Diffusion coefficient of an exclusion process with longer or concerted jumps

Each site of an infinite chain is empty (0) or holds a particle (1). Strings of adjacent sites change at these rates:
0100 ⇌ 0010: 2 both ways
0101 ⇌ 0011: 4 both ways
1100 ⇌ 1010: 4 both ways
1101 ⇌ 1011: 2 both ways
1100 ⇌ 0011: 1/2 both ways
1110 ⇌ 0111: 1/2 both ways
In equilibrium the sites are independent, and 0, 1 have probabilities 1/3, 2/3. Particles are conserved, so there is no gap: if nothing else is conserved, hydrodynamics predicts that a wave of small wave number k relaxes at the rate Dk². Bound the Green–Kubo coefficient D.

Bounds are rounded outwards (lower ones down, upper ones up). Percentages come from the printed bounds, and the one after “at least” is rounded down.

The density is 2/3, and the particle number's variance per site is χ = 2/9. By the Varadhan–Spohn formula, Dχ is the infimum of ΣPc(d + δG)². The sum is over the forward moves, of probability P, rate c and particle displacement d, and δG is the change in any weighted count G of local patterns. G = 0 gives Dχ ≤ (2/81)(2) + (4/81)(4) + (4/81)(4) + (8/81)(2) + (4/81)(1/2)(16) + (8/81)(1/2)(9) = 40/27, so D ≤ 20/3.

Upper bounds. Let N count a pattern, with * for any site. Scaling one count optimally removes b²/A, where b = ΣPc·d·δG and A = ΣPc·δG². For G = N(1*11) − N(11*1), the flux Pc splits by (d, δG) as (1, −1): 1280/6561, (1, 0): 2308/6561, (1, 1): 544/6561, (1, 2): 80/6561, (3, −2): 16/59049, (3, −1): 368/59049, (3, 0): 716/19683, (3, 1): 368/59049, (3, 2): 16/59049, (4, −2): 8/6561, (4, −1): 56/6561, (4, 0): 98/6561. The distinct gains from a pattern of up to 4 sites that contains no 0, alone or less its mirror image:
G | b | A | D ≤
N(1*11) | −16/243 | 2132/6561 | 6.607
N(1*11) − N(11*1) | −32/243 | 776/2187 | 6.447

Lower bounds. Take other reversible rates a, of either sign, on the same moves, such that forward minus backward rates in a window equal h(window less its last site) − h(window less its first). Then ΣPa·δG = 0 for every G, and Cauchy–Schwarz gives Dχ ≥ (ΣPad)²/Σ(Pa²/c).
With each rule padded to 4 sites, take a = 12 for 0100→0010, 7 for 0101→0011, 7 for 1100→1010, 8 for 1101→1011, 6 for 1100→0011, 5 for 1110→0111. Then h = 12[*1*] + [*11] + 5[1*1] + [11*] − [111], where brackets test a pattern. So Dχ ≥ (40/9)²/(1186/81), and D ≥ 6.070.
With each rule padded to 6 sites, take a = 6 for 001000→000100, 10 for 001001→000101, 10 for 101000→100100, 14 for 101001→100101, 8 for 001010→000110, 6 for 001011→000111, 12 for 101010→100110, 10 for 101011→100111, 8 for 011000→010100, 12 for 011001→010101, 6 for 111000→110100, 10 for 111001→110101, 10 for 011010→010110, 8 for 011011→010111, 8 for 111010→110110, 6 for 111011→110111, 6 for 011000→000110, 6 for 011001→000111, 6 for 111000→100110, 6 for 111001→100111, 5 for 011100→001110, 5 for 011101→001111, 5 for 111100→101110, 5 for 111101→101111. Then h = 6[**1**] + 4[**1*1] + 8[**11*] − 6[**111] − 4[*1**1] + 2[*1*1*] + 6[*1*11] + 8[*11**] − 7[*111*] − 4[1**1*] + 4[1*1**] + 6[11*1*] − 6[111**]. So Dχ ≥ (124/27)²/(11060/729), and D ≥ 6.256.

Optimizing over all patterns, or all such rates, within a window:
sites | independent choices of a | D ≥ | D ≤ | seconds
2 | – | – | 6.667 | <0.01
3 | – | – | 6.667 | <0.01
4 | 4 | 6.074 | 6.4468 | 0.01
5 | – | – | 6.4429 | 0.03
6 | 8 | 6.265 | 6.4407 | 0.1
7 | – | – | 6.4404 | 0.6
8 | 24 | 6.420 | 6.4404 | 2
10 | 86 | 6.4383 | – | 2

So 6.4383 ≤ D ≤ 6.4404, a width of 0.033% of the upper bound. The uncorrelated estimate G = 0 is too high by at least 3.5%. With the same rates at other densities (a on 8 sites, G on 7):
density | bound from G = 0 | D ≥ | D ≤
2/11 | 3.934 | 3.822 | 3.827
2/5 | 5.600 | 5.315 | 5.333
6/7 | 6.776 | 6.699 | 6.706
18/19 | 6.638 | 6.624 | 6.626